Weighted clusters for the spin-1/2 XXZ model on a four-coordinated tetragonal net, J = (1, 1), Δ = −0.25

Spins 1/2 sit on an infinite four-coordinated tetragonal net. Its 3D cell has four sites (A1 to A4), and A4(0,0,−1) is A4 shifted by (0,0,−1) cells. Each cell's eight bonds form two symmetry classes:
class 1, J₁ = 1: A1–A2, A1–A4(0,0,−1), A2–A3, A3–A4 (making chains)
class 2, J₂ = 1: A1–A3(−1,0,1), A1–A3(−1,0,−1), A2–A4(0,1,1), A2–A4(0,1,−1) (making chains)
H = Σ J (SˣᵢSˣⱼ + SʸᵢSʸⱼ + Δ SᶻᵢSᶻⱼ) counts each bond once, with Δ = −0.25 and ħ = 1. Bound the ground-state energy per site, e.

Bounds are rounded outwards (lower ones down, upper ones up). Unless stated otherwise, gaps and percentages come from the printed numbers.

Let t₁, t₂ be the means of ⟨SˣSˣ + SʸSʸ⟩ over each class and z₁, z₂ those of ⟨SᶻSᶻ⟩ over each class. Then e = t₁ + t₂ − 0.25 z₁ − 0.25 z₂. One bond splits by its total Sᶻ, with levels −0.4375, 0.5625, −0.0625. Term by term, e ≥ −2 × 0.4375 = −0.8750.

Any state bounds e from above. These repeat a unit along the given cell vectors, perhaps with commuting or disjoint gates on top, so that interval arithmetic can evaluate them on the infinite lattice.
optimized unit | repeated by | e ≤
eight unentangled spins | (1,1,0) (1,−1,−1) (0,0,1) | −0.5 + 10⁻⁶
eight spins with 16 commuting gates exp(−iθSᶻSᶻ), one a bond, in local axes | (1,1,0) (1,−1,−1) (0,0,1) | −0.5227
one 16-site and one 8-site cluster | (1,1,0) (1,−1,−1) (0,0,3) | −0.5132
one 16-site and one 8-site cluster joined by five 4-site and one 3-site gate | (1,1,0) (1,−1,0) (0,0,3) | −0.5215

For Anderson's cluster bound, spread one cell's total couplings, 4 for t₁, 4 for t₂, −1 for z₁ and −1 for z₂, over the matching terms in a cluster, to make an operator W. Averaged over its symmetry copies, ⟨W⟩ = 4e in the ground state, so e ≥ λ/4 for its lowest eigenvalue λ. The weights can be tuned, and other terms added with weights that cancel over equivalent places, since neither changes that average. These are six of 50 clusters tried with tuned weights, each the best trade-off of bound and simplicity in its size range, except IV, picked as a weaker contrast:
I, A1 with its four neighbours: A1, A2, A4(0,0,−1), A3(−1,0,1), A3(−1,0,−1)
II, a class-1 bond with its six neighbours: A1, A2, A3, A4(0,0,−1), A3(−1,0,1), A4(0,1,−1), A3(−1,0,−1), A4(0,1,1)
III, a class-1 bond with its six neighbours and two further sites: A1, A2, A3, A4(0,0,−1), A3(−1,0,1), A4(0,1,−1), A3(−1,0,−1), A4(0,1,1), A1(0,1,0), A2(−1,0,1)
IV, a decagon: A1, A2, A3, A4, A1(0,0,1), A3(−1,0,0), A4(−1,0,0), A1(−1,0,1), A2(−1,0,1), A3(−1,0,1)
V, a class-1 bond with its six neighbours and four further sites: A1, A2, A3, A4(0,0,−1), A3(−1,0,1), A4(0,1,−1), A3(−1,0,−1), A4(0,1,1), A1(0,0,2), A2(0,0,−2), A1(0,1,0), A2(−1,0,1)
VI, a class-1 bond with its six neighbours and six further sites: A1, A2, A3, A4(0,0,−1), A3(−1,0,1), A4(0,1,−1), A3(−1,0,−1), A4(0,1,1), A4, A3(0,0,−1), A1(0,0,2), A2(0,0,−2), A1(0,1,0), A2(−1,0,1)

The table has certified lower bounds on e, with the number of free weights in brackets. The gap is from a row's best bound to the best trial state's energy, relative to that energy's magnitude, 0.5227.
cluster | sites | bonds by class | equal weights | tuned weights | added pair terms | added four-site terms | gap | seconds
I | 5 | 2+2 | −0.5820 | none free | none free | none free | 11% | <0.1
II | 8 | 3+4 | −0.5734 | −0.5632 (4) | −0.5625 (8) | −0.5625 (30) | 7.6% | 0.5
III | 10 | 5+4 | −0.5826 | −0.5580 (6) | −0.5550 (12) | not run | 6.2% | 0.7
IV | 10 | 8+2 | −0.6482 | −0.6234 (2) | −0.6234 (4) | not run | 19% | 0.5
V | 12 | 5+6 | −0.5743 | −0.5528 (8) | −0.5486 (22) | not run | 5.0% | 2
VI | 14 | 7+6 | −0.5814 | −0.5507 (10) | −0.5456 (34) | not run | 4.4% | 17
On VI, tuned weights close 52% of the gap from −0.5814 and added pair terms 8.7%. The 8 sites of II beat the 10 of IV by 0.0609.

Number the sites of V from 1 to 12. Each row's terms share its weight evenly.
for | terms | equal weight | mean in a ground state of that W | tuned weight
t₁ | 1–2 | 0.8 | −0.245 | 3
t₁ | 1–4, 2–3 | 1.6 | −0.325 | 0.7
t₁ | 5–12, 6–11 | 1.6 | −0.349 | 0.3
t₂ | 1–5, 2–6 | 4/3 | −0.237 | 3
t₂ | 1–7, 2–8 | 4/3 | −0.308 | 0.7
t₂ | 5–9, 6–10 | 4/3 | −0.322 | 0.3
z₁ | 1–2 | −0.2 | −0.029 | −2
z₁ | 1–4, 2–3 | −0.4 | −0.077 | 0.8
z₁ | 5–12, 6–11 | −0.4 | −0.102 | 0.2
z₂ | 1–5, 2–6 | −1/3 | −0.026 | −1.8
z₂ | 1–7, 2–8 | −1/3 | −0.061 | 0.6
z₂ | 5–9, 6–10 | −1/3 | −0.078 | 0.2
Equal weights let t₁ be −0.349 on 5–12 but −0.245 on the equivalent 1–2. Tuning gives these two terms the weights 0.15 and 3.0, and both means become −0.292 in a mixture of the tuned W's lowest states. For total Sᶻ = 0, 1, 2, 3, 4, W's lowest levels are −2.2114, −2.1998, −2.1603, −2.0699, −1.8684, and no other sector goes below the least of them. With these rounded weights, interval Cholesky factorization proves W ≥ −2.2115, so e ≥ −0.5529. The table's −0.5528 comes from a separate certificate, with the weights tuned to seven decimals.

That optimum still tells apart operators that the lattice makes equivalent. Added terms equalize the sets (a), (b) and (c) in turn, each the best of up to four tried, using five of the 14 further free weights.
set | added terms | mean just before its turn | weight
(a) | SˣSˣ + SʸSʸ on 1–9, 2–10 | 0.240 | −0.4
(a) | SˣSˣ + SʸSʸ on 5–7, 6–8 | 0.270 | 0.4
(b) | SˣSˣ + SʸSʸ on 1–6, 2–5 | 0.259 | 0.4
(b) | SˣSˣ + SʸSʸ on 1–12, 2–11 | 0.244 | −0.7
(b) | SˣSˣ + SʸSʸ on 3–8, 4–7 | 0.265 | 0.2
(b) | SˣSˣ + SʸSʸ on 7–10, 8–9 | 0.267 | 0.1
(c) | SˣSˣ + SʸSʸ on 1–10, 2–9 | −0.242 | 0.2
(c) | SˣSˣ + SʸSʸ on 7–12, 8–11 | −0.276 | −0.2
The twelve earlier weights are now 3.6, 0.6, −0.2, 1.8, 2.3, −0.1, −2.4, 1.1, 0.3, −0.1, −1.1, 0.2. With this rounding, W ≥ −2.1979, so e ≥ −0.5495, a gain of 0.0034. With unrounded weights, the three steps bring 46%, 34% and 20% of the gain. The table's −0.5486 comes from a separate certificate, with all 22 free weights tuned to seven decimals.

The best lower bound is the table's entry for VI with added pair terms, whose certificate isn't printed. So −0.5456 ≤ e ≤ −0.5227, which is 0.0227 to 0.0456 below the unentangled state's −0.5. Quantum Monte Carlo on 768 sites at temperature 1/40 gives an uncertified −0.5264 ± 0.0002, 84% of the way from the lower bound to the upper.
uncertified mean | optimum of cluster VI | best trial state | difference × coefficient in e
t₁ | −0.2816 | −0.2687 | 0.0129
t₂ | −0.2843 | −0.2687 | 0.0156
z₁ | −0.0405 | −0.0294 | −0.0028
z₂ | −0.0413 | −0.0294 | −0.0030
The last column adds up to 0.0227, which differs from cluster VI's gap of 0.0229 owing to rounding.

Retuning cluster V, without added terms, at other values of Δ gives these bounds, beside its uncertified means:
Δ | e ≥ | t₁ | t₂ | z₁ | z₂
−0.85 | −0.5079 | −0.28 | −0.28 | −0.03 | −0.03
−0.65 | −0.5203 | −0.29 | −0.28 | −0.04 | −0.03
−0.45 | −0.5354 | −0.29 | −0.28 | −0.04 | −0.04
−0.05 | −0.5726 | −0.29 | −0.28 | −0.06 | −0.05
0.15 | −0.5950 | −0.29 | −0.28 | −0.06 | −0.06
0.55 | −0.6487 | −0.29 | −0.28 | −0.08 | −0.07
Used as a trial state at another Δ, the original ground state has energy e + (z₁ + z₂)(Δ + 0.25), which can't be below that row's bound. Since e ≤ −0.5227, Δ = 0.55 gives z₁ + z₂ ≥ (−0.6487 + 0.5227)/0.8 ≥ −0.158 and Δ = −0.85 gives z₁ + z₂ ≤ (−0.5079 + 0.5227)/(−0.6) ≤ −0.024.